A moment bootstrap for the Hubbard model on the chain of edge-sharing hexagons at n = 1

Spin-½ electrons move on an infinite one-dimensional lattice with sites A, B, C and D in each cell. Each cell's bonds, with the far end's cell offset in brackets, are of two types:
  α (legs): A–B, C–D, B–A(1), D–C(1), with t = 1
  β (rungs): A–C, with t = 1.5
Coordination numbers are 3 for A and C, and 2 for B and D.

  H = −Σ_bonds t T_ij + Σ_sites (U/2) q_i²,

with T_ij = Σ_σ (c†_iσ c_jσ + h.c.) and q_i = n_i − 1. Here U = 3. There is n = 1 electron per site, and e is the ground-state energy per site. Which families of operators raise the lower bound on e most?

Bounds on e are rounded outwards (lower ones down, upper ones up). Gaps and percentages come from the rounded bounds.

For any operators O_a, the matrix ⟨O_a† O_b⟩ is positive semidefinite. The expectation values (moments) of a ground state averaged over the symmetries of H, particle–hole included, obey this. So the least energy of all symmetric moments that do, and that have the given density, is a lower bound, which a sum of squares certifies. Sites are named by position, so B1 is site B of cell 1. The equations of motion
  [c↑(A1), H] = −[c↑(B0) + c↑(B1)] + 3(n↓(A1) − ½) c↑(A1) − 1.5 c↑(C1),
  [c↑(B0), H] = −[c↑(A0) + c↑(A1)] + 3(n↓(B0) − ½) c↑(B0)
suggest which O to try.

Positive density matrices on single bonds, kept throughout, give e ≥ −2.10044. At that optimum the amplitudes g = ⟨c†_i↑ c_j↑⟩ around site A have Σg² = 3 × 0.4824² ≈ 0.698, above Pauli's limit ⟨n↑⟩(1 − ⟨n↑⟩) = 0.500 × 0.500 ≈ 0.250. Operators are taken from windows: those of radius 0 to 6, counted in bonds, around the site B0 hold 1, 3, 7, 12, 16, 20 and 24 sites. Taking as O every c_i and c†_i in the largest window gives −1.40134. That optimum has Σg² = 3 × 0.27777² ≈ 0.231. The site is empty, spin up, spin down or doubly occupied with probabilities 0.042, 0.458, 0.458 and 0.042, for which Cauchy–Schwarz allows 0.458(√0.042 + √0.042)² ≈ 0.077, so no state has these moments. Adding b_iσ = (2n_i,−σ − 1)c_iσ gives −1.02225. With windows of radius 0, 1, 2, 3, 5 and 6 this bound is −2.10044, −1.55162, −1.07812, −1.02718, −1.02239 and −1.02225.

Upper bounds come from trial states. Uncorrelated sites, filled at random so as to minimize just the on-site terms, have energy 0. A Hartree–Fock state (local spins up to 0.33, hardly any net spin) gives e ≤ −0.84834. Matrix-product states of bond dimension 16, 40 and 100 give e ≤ −0.91174, −0.92833 and −0.93056. A gap is the distance from a lower bound to −0.93056, relative to the energy 0.93056 gained over the uncorrelated sites.

Each round now tries every remaining family and keeps the best. One-site operators fill the window of radius 4, and the others that of radius 3, which has 12 bonds. Here a pair i, j is a bond; a triple i, j, k is any three connected sites; l is two bonds from i; S is the spin. Adjoints and all spin components are included. The 4-site ρ is the density matrix of the sites A0 B0 C0 D0. A ground state also has ⟨[H, O]⟩ = 0, which is tried for number-conserving O of low degree whose equation needs no new moments. Trials above a size limit were skipped. Each entry is the rise of the rounded lower bound, in percent of the distance 0.09169 from −1.02225 to the upper bound, and 0 stands for anything under 0.05.
family | new moments at first | round 1 | round 2 | round 3 | round 4 | round 5 | round 6
{n_i, n_i², S_i, c†_i c_j} | 164 | 0 | 0 | 0.2 | 0.1 | 0.1 | not tried
{c_i c_i, c_i c_j} | 59 | 0 | 0 | 0 | 0 | 0.1 | 0
q_i c_j | 110 | 14.7 | 1.1 | 0.9 | 0.3 | 0.6 | kept
S_i c_j | 138 | 54.2 | kept | kept | kept | kept | kept
c†_i c_j c_j | 109 | 6.1 | 0.8 | 0.4 | 0.3 | kept | kept
S_i b_j | 138 | 18.8 | 6.6 | 9.1 | kept | kept | kept
c_i c_j c_k | 106 | 0 | 0 | 0 | 0 | 0 | not tried
c†_i c_l | 167 | 0 | 0 | 0 | 0 | 0 | not tried
S_i c_l | 268 | 29.9 | 12.6 | kept | kept | kept | kept
4-site ρ | 264 | 0 | 0.9 | 0.2 | 0.1 | 0.2 | not tried
⟨[H, O]⟩ = 0 | 0 | 0 | 0.7 | 0.2 | 0.2 | 0.3 | 0.4
Once S_i c_j is in, the gain from 4-site ρ grows from 0% to 0.9%. Most of what q_i c_j offered in round 1 is also supplied by S_i c_j.

In the ladder each row adds to those above it. The last columns are some uncertified means at one optimum. Sums and limits use their unrounded values.
added | moments | largest matrix | seconds for this solve alone | lower bound | gap | q_i² on A and C | T_ij on α | T_ij on β | S_i·S_j on α | S_i·S_j on β | Σg² | its Cauchy–Schwarz limit
bonds only | 14 | 4 | <0.1 | −2.10044 | 126% | 0.368 | 1.930 | 1.930 | −0.474 | −0.474 | 0.698 | 0.233
c_i | 30 | 24 | <0.1 | −1.40134 | 51% | 0.084 | 1.111 | 1.111 | −0.687 | −0.687 | 0.231 | 0.077
b_i | 69 | 48 | <0.1 | −1.02225 | 9.9% | 0.301 | 0.962 | 1.127 | −0.411 | −0.384 | 0.195 | 0.211
S_i c_j | 207 | 72 | <0.1 | −0.97259 | 4.5% | 0.334 | 0.976 | 1.125 | −0.211 | −0.210 | 0.198 | 0.223
S_i c_l | 594 | 108 | 0.5 | −0.96108 | 3.3% | 0.340 | 0.975 | 1.111 | −0.199 | −0.195 | 0.196 | 0.224
S_i b_j | 956 | 132 | 1 | −0.95278 | 2.4% | 0.348 | 0.974 | 1.122 | −0.203 | −0.197 | 0.197 | 0.227
c†_i c_j c_j | 1226 | 156 | 2 | −0.95248 | 2.4% | 0.348 | 0.974 | 1.122 | −0.202 | −0.197 | 0.197 | 0.227
q_i c_j | 1535 | 180 | 4 | −0.95191 | 2.3% | 0.348 | 0.974 | 1.123 | −0.202 | −0.197 | 0.197 | 0.227
⟨[H, O]⟩ = 0 | 1535 | 180 | 4 | −0.95153 | 2.3% | 0.349 | 0.976 | 1.116 | −0.204 | −0.195 | 0.197 | 0.227
all the others at once | 2157 | 180 | 11 | −0.95110 | 2.2% | 0.348 | 0.976 | 1.115 | −0.204 | −0.196 | 0.197 | 0.227
A spin with three neighbours has Σ_j S_i·S_j ≥ −1.25. In the row 'b_i', site A holds a spin with probability 0.698, which allows −0.873, yet the sum is −1.205. The later rows respect this to 0.01 at that site.

From the bound −0.95153 after round 6, leaving out c_i costs 0.10623; b_i costs 0.07469; S_i c_l costs 0.01123; S_i c_j costs 0.00914; S_i b_j costs 0.00482; c†_i c_j c_j costs 0.00078; q_i c_j costs 0.00065; ⟨[H, O]⟩ = 0 costs 0.00038.

The gap 0.02054 of the best bound splits among the terms of H by the difference of their uncertified means:
term | coefficient per site | mean in the bound | in the best trial state | part of the gap
q_i² on A and C | 0.75 | 0.34829 | 0.35727 | 0.0067
q_i² on B and D | 0.75 | 0.24199 | 0.24904 | 0.0053
T_ij on α bonds | −1 | 0.97581 | 0.95150 | 0.0243
T_ij on β bonds | −0.375 | 1.11467 | 1.15680 | −0.0158

Result: −0.95110 ≤ e ≤ −0.93056, a gap of 2.2%. The best mean-field energy found, −0.84834, is too high by 0.08222 to 0.10276.